Casimir inequalities for the spin-½ Heisenberg chain with bond pattern J, J, J′, J′

Each cell n ∈ ℤ has spins aₙ, bₙ, cₙ and dₙ of length ½ (ħ = 1), and

H = Σₙ [2 (aₙ·bₙ + bₙ·cₙ) + cₙ·dₙ + dₙ·aₙ₊₁].

Bound the ground-state energy per cell, e, in exact rationals by adding angular momenta.

Bounds and percentage ranges are rounded outwards (lower ends down, upper ends up). The gap and percentages come from the printed bounds.

Averaged over n, let x = ⟨aₙ·bₙ + bₙ·cₙ⟩/2 and y = ⟨cₙ·dₙ + dₙ·aₙ₊₁⟩/2, so that e = 4x + 2y. A block here is two groups of spins, with one coupling inside each and one between them. The pairs in a group of total length A add up to [A(A + 1) − Σs(s + 1)]/2, and groups of lengths A ≥ B have a scalar product in [−B(A + 1), AB]. A block's lowest level, averaged over its images under the lattice's symmetries, is a linear inequality on the means, and a linear program combines these.

Single bonds give x ≥ −3/4 and y ≥ −3/4, so e ≥ −3 − 3/2 = −9/2 = −4.5.

Blocks of three spins:
- b₁·(a₁ + c₁) ≥ −½×(1 + 1), so x ≥ −1/2 (the last optimum had −3/4).
- c₁·(b₁ + d₁) ≥ −½×(1 + 1), so x + y ≥ −1 (was −3/2).
Then e = 2x + 2(x + y) ≥ −1 − 2 = −3. An optimal point is x = −1/2, y = −1/2. Such blocks of four, five or six gain nothing in x and y alone.

All two-group blocks of up to six among seven consecutive spins (ordered a₁, b₁, c₁, d₁, a₂, …), with 15 unknowns, stay at −3.

From above, take products of blocks in which two groups at full length are coupled to their least total spin. The projection theorem gives the moments, and a bond between blocks has their product. Periods of 1 and 2 cells were searched.
- Single spins, repeated every cell: point a₁, c₁ up and b₁, d₁ down. Then x = −1/4 and y = −1/4, so e ≤ −3/2 = −1.5.
- Pairs, repeated every cell: couple a₁ with b₁ to a singlet, so that ⟨a₁·b₁⟩ = −3/4; likewise c₁ with d₁. Then x = (−3/4 + 0)/2 = −3/8 and y = (−3/4 + 0)/2 = −3/8, so e ≤ −9/4 = −2.25.
- Up to five spins, repeated every cell: couple a₁ + c₁ (spin 1) with b₁ + d₁ (spin 1) to a singlet, so that, for example, ⟨a₁·b₁⟩ = −1/2. Then x = −1/2 and y = (−1/2 + 0)/2 = −1/4, so e ≤ −5/2 = −2.5.

Numerically, weighted clusters of 13 spins certify e ≥ −2.721 (0.2 s for the best cluster tried), and a matrix-product state of bond dimension 32 certifies e ≤ −2.701 (0.9 s). The gap between the rational bounds −3 and −5/2 is 0.500, about 19% of |e| ≈ 2.701. By the numerical bounds, the rational lower bound's own error is 55 to 60% of that gap.

The matrix-product state has x = −0.478 and y = −0.395 (uncertified). Its excess over −3 is the sum of each inequality's slack times its multiplier:

inequality | slack | multiplier | product
x ≥ −1/2 | 0.022 | 2 | 0.044
x + y ≥ −1 | 0.127 | 2 | 0.254

These products, from the rounded means, add up to 0.298.